Zero-point energy of ClPO with the exact kinetic energy

In ClPO, let ρ₁ and ρ₂ be the vectors from the central P to Cl and O, in units of 2.09 and 1.464 Å, and θ the angle between them. Put uᵢ = 1/|ρᵢ|, zᵢ = 1 − uᵢ and d = cos θ + 0.347. With the commonest isotopes and the centre of mass removed, in cm⁻¹,

H = −0.1104∇₁² − 0.4917∇₂² − (0.353∇₁ + 0.5039∇₂)² + V₁ + V₂ + (0.1104u₁² + 0.4917u₂²)(52700d² − 1300d³) + W,
V₁ = 228000z₁² − 342000z₁³ + 20000000z₁⁶,
V₂ = 563000z₂² − 531000z₂³ + 8000000z₂⁶,
W = 61000z₁z₂ + 190z₁u₂d − 14000z₂u₂d.

The potential was fitted to B3LYP/def2-TZVPP gradients near equilibrium, except for the sixth powers, which were added to keep each Vᵢ above most of its quadratic term. The rounded numbers define H. Bound the lowest of its levels E₀ ≤ E₁ ≤ … with zero angular momentum. All claims are about this model, not about experiment.

Bounds, including any figure marked "at least", are rounded outwards (lower ones down, upper ones up), and the coefficients of inequalities in the safe direction. Gaps and percentages come from the printed bounds.

Three steps lead to a solvable operator below H. The term with the sum of gradients is the central P atom's kinetic energy, which is nonnegative and is dropped. By Sturm's theorem V₁ ≥ 186000z₁² and V₂ ≥ 461000z₂². And completing squares, 61000z₁z₂ ≥ −35300z₁² − 26400z₂², 190z₁u₂d ≥ −4.04z₁² − 4550·0.4917u₂²d² and −14000z₂u₂d ≥ −22000z₂² − 4550·0.4917u₂²d²; the bend on the other bond is lowered by the same 9100d², to match.

At zero angular momentum ψ depends only on the lengths ρᵢ and on c = cos θ, and on ρ₁ρ₂ψ each −∇ᵢ² acts as −∂²/∂ρᵢ² + uᵢ²L², with L² = −∂_c(1 − c²)∂_c. What is left therefore separates, since both bonds see the same angular operator L² + 43600d² − 1300d³. Its lowest levels λ are at least 194.97, 585.24 and 974.11, as found in Legendre polynomials with the potential among high degrees replaced by its minimum.

Each bond is then a Kratzer problem k(−∂²/∂ρ² + λu²) + Dz², with levels D(1 − g/n²) for g = D/k and n = v + ½ + √(g + λ + ¼), v = 0, 1, …. For P–Cl, k = 0.1104 and D = 186000 − 35300 − 4.04 = 150695.96, so g ≈ 1365000 and the lowest has n − √g ≈ 0.583543 and an energy of at least 150.42. For P–O, k = 0.4917 and D = 461000 − 26400 − 22000 = 412600, so g ≈ 839130 and the lowest has n − √g ≈ 0.606550 and an energy of at least 545.85. Adding the two bonds' energies at the same λ, for quanta (v₁, v₂, angular), gives E₀ ≥ 696.27 from (0, 0, 0), E₁ ≥ 930.68 from (0, 0, 1), E₂ ≥ 953.52 from (1, 0, 0) and E₃ ≥ 1164.05 from (0, 0, 2) (300 ms).

That bound on E₀ is 340 under the best upper bound below, or 33% of E₀. In the best trial state below (uncertified), the central atom's kinetic energy accounts for 191 of it, the lowered stretching curves for 78 and the cross terms for 56; the other 15 is gained by relaxing the state.

Temple's inequality needs a bound on E₁ above E₀ ≈ 1036.6, and 930.68 is below it. Call the separable operator H₀. The levels of H₀ + t(H − H₀) rise with t, so a lower bound at one t holds at all larger t, and for H. If at some t a level's Ritz value is under the known bound on the next, Lehmann's method bounds that level and all lower ones from below. Starting from the separable state (0, 0, 2), with 520 functions (32 s):

t | known | Ritz value of the level beneath, at this t | new bounds
0.34 | E₃ ≥ 1164.05 | 1152.1 | E₂ ≥ 1152.1
0.48 | E₂ ≥ 1152.1 | 1135.0 | E₁ ≥ 1134.9

Now take ρ₁^986.3 exp(−985ρ₁) ρ₂^869.9 exp(−869ρ₂) (1 − cos θ)^107(1 + cos θ)^52 times a polynomial in ρ₁, ρ₂ and cos θ. All integrals are rational multiples of its norm (4.2 s). The Ritz energy ε is an upper bound, and with E₁ ≥ 1134.9 and the variance σ², Temple's lower bound is ε − σ²/(1134.9 − ε), provided that the denominator is positive.

degree | functions | ε | σ² | Temple's bound | gap/E₀
0 | 1 | 1052.6 | 19440 | 816.3 | 23%
2 | 10 | 1037.5 | 1718 | 1019.8 | 1.7%
4 | 35 | 1036.7 | 108.7 | 1035.5 | 0.12%
6 | 84 | 1036.649 | 5.058 | 1036.596 | 0.0051%
8 | 165 | 1036.6471 | 0.2077 | 1036.6449 | 0.00021%
10 | 286 | 1036.64701 | 0.009135 | 1036.64691 | 9.6×10⁻⁶%

So 1036.64691 ≤ E₀ ≤ 1036.64701 for ClPO. The harmonic frequencies of this H are 1290.10, 487.51 and 301.61, and half their sum, 1039.61, is too high by at least 2.9. The best state has ⟨z₁⟩ = 0.00200, ⟨z₂⟩ = 0.00209 and ⟨d⟩ = −8.6×10⁻⁵, uncertified.

Gaps and ratios use the printed bounds unless stated. Intermediate decimals and uncertified values are each rounded from full precision, but the half sum and the gain from relaxing use the printed ones. The final lower bound is the row of degree 10.